Bounds on the magnetization curve of the spin-3/2 Heisenberg antiferromagnet on the anisotropic triangular lattice, J = (1, 1/4)

Spins 3/2 sit on the infinite anisotropic triangular lattice. Its 2D cell has one site (A), and A(0,1) is A shifted by (0,1) cells. Each cell's three bonds form two symmetry classes:
class 1, J₁ = 1: A–A(0,1), A–A(1,−1) (making a connected net)
class 2, J₂ = 1/4: A–A(1,0) (making chains)
H = Σ J Sᵢ·Sⱼ − h Σ Sᶻᵢ counts each bond once, with ħ = 1. Bound the ground-state energy per site e at every h ≥ 0, and the field h* at which all spins become polarized.

Decimal bounds and ranges are rounded outwards (lower ends down, upper ends up). Gaps and the trial energy's size come from the rounded bounds.

Let c₁, c₂ be the mean of ⟨S·S⟩ over each class, and m that of ⟨Sᶻ⟩. Then e = 2c₁ + (1/4)c₂ − hm. A piece with total spin T has Tᶻ ≤ T, so any rising line under its levels, plotted against T, is an operator inequality in Tᶻ. Averaged over the piece's symmetry copies, it holds for these means in any state. S₁, S₂, … are a piece's spins as listed, and a sum of spins shares its letter with its quantum number.

The bond A–A(0,1) has levels −15/4, −11/4, −3/4, 9/4 at T = 0, 1, 2, 3, so c₁ ≥ max[−15/4, 2m − 15/4, 4m − 19/4, 6m − 27/4].
The bond A–A(1,0) likewise gives c₂ ≥ max[−15/4, 2m − 15/4, 4m − 19/4, 6m − 27/4].
(a) On the triangle {A, A(1,0), A(0,1)}, T = S₁+S₂+S₃ gives S₁·S₂ + S₁·S₃ + S₂·S₃ = (1/2)T(T+1) − 45/8. Its lowest level for each T is −21/4, −15/4, −5/4, 9/4, 27/4 at T = 1/2, 3/2, 5/2, 7/2, 9/2, and Tᶻ averages to 3m. So
  2c₁ + c₂ ≥ max[−21/4, (9/2)m − 6, (15/2)m − 15/2, (21/2)m − 10, (27/2)m − 27/2].
(b) On the square {A, A(1,0), A(0,1), A(1,−1)} (opposite corners first), K = S₁+S₂, L = S₃+S₄ and T = K+L give K·L = (1/2)T(T+1) − (1/2)L(L+1) − (1/2)K(K+1). Its lowest level for each T is −12, −11, −9, −6, −2, 3, 9 at T = 0, 1, 2, 3, 4, 5, 6, and Tᶻ averages to 4m. So
  4c₁ ≥ max[−12, 4m − 12, 8m − 13, 12m − 15, 16m − 18, 20m − 22, 24m − 27].
(c) On the bow tie {A, A(0,1), A(−1,1), A(0,−1), A(1,−1)}, K = S₂+S₃, L = S₄+S₅, M = K+L and T = S₁+M give 2S₁·M + S₄·S₅ + S₂·S₃ = T(T+1) − M(M+1) + (1/2)L(L+1) + (1/2)K(K+1) − 45/4. Its lowest level for each T is −29/2, −31/2, −33/2, −33/2, −33/2, −11/2, 15/2, 45/2 at T = 1/2, 3/2, 5/2, 7/2, 9/2, 11/2, 13/2, 15/2, and Tᶻ averages to 5m. So
  8c₁ + 2c₂ ≥ max[−33/2, 55m − 66, 65m − 77, 75m − 90].

Minimizing e under these, with c₁ ≤ 9/4, c₂ ≤ 9/4 and |m| ≤ 3/2, gives a broken line:
h | optimal c₁, c₂ | optimal m | e ≥
0 to 2 | −21/8, 9/4 | 5/16 | −75/16 − (5/16)h
2 to 51/8 | −9/4, 3/4 | 1/2 | −69/16 − (1/2)h
51/8 to 63/8 | −3/2, 9/8 | 3/4 | −87/32 − (3/4)h
63/8 to 69/8 | −7/6, 13/12 | 5/6 | −33/16 − (5/6)h
69/8 to 81/8 | −1/2, 3/2 | 1 | −5/8 − h
81/8 to 87/8 | 1/3, 19/12 | 7/6 | 17/16 − (7/6)h
87/8 to 99/8 | 3/4, 15/8 | 5/4 | 63/32 − (5/4)h
above 99/8 | 9/4, 9/4 | 3/2 | 81/16 − (3/2)h
As e is concave in h, and its slope is at least −3/2, only the corners need proof, each by a positive combination of the inequalities. For example:
  h = 0: e = (1/4)(−c₂) + (1/2)(4c₁ + c₂) ≥ −9/16 − 33/8 = −75/16
  h = 69/8: e = (1/8)(4c₁ + 2c₂ − 21m) + (3/2)(c₁ − 4m) ≥ −5/2 − 27/4 = −37/4
  h = 99/8: e = (3/2)(c₁ − 6m) + (1/8)(4c₁ + 2c₂ − 27m) ≥ −81/8 − 27/8 = −27/2

Trial states give upper bounds. In the cone state the spins have an azimuth advancing by 0° and 180° per cell along the axes, and one polar angle θ. So e ≤ −(63/16) sin²θ + (81/16) cos²θ − (3/2)h cos θ, which is least at cos θ = (1/12)h, up to 1.
State 1 has all spins up: c₁ = 9/4, c₂ = 9/4 and m = 3/2, so e ≤ 81/16 − (3/2)h.

The pieces are added one at a time below. Gaps are relative to 3.937, the size of the trial energy at h = 0. The last column is what the inequalities allow once e is at most the trial energy, before that is rounded.
h | e ≥ from bonds | with (a) | with (b) | with (c) | e ≤ | gap | m over its saturated value
0 | −8.438 | −6.938 | −5.813 | −4.688 | −3.937 (cone) | 19% | ≤ 0.38
2 | −8.438 | −6.938 | −5.896 | −5.313 | −4.187 (cone) | 29% | ≤ 0.51
4 | −8.438 | −7.105 | −6.344 | −6.313 | −4.937 (cone) | 35% | 0.04 to 0.63
6 | −9.188 | −8.063 | −7.313 | −7.313 | −6.187 (cone) | 29% | 0.16 to 0.74
8 | −10.188 | −9.105 | −8.730 | −8.730 | −7.937 (cone) | 20% | 0.29 to 0.85
10 | −11.688 | −11.000 | −10.625 | −10.625 | −10.187 (cone) | 11% | 0.49 to 0.93
12 | −13.688 | −13.063 | −13.032 | −13.032 | −12.937 (state 1) | 2.4% | 0.77 to 1.00

Above h = 99/8 the lower bound equals the polarized state's energy, so h* ≤ 99/8. The cone is lower than that state up to h = 12. So 12.000 ≤ h* ≤ 12.375.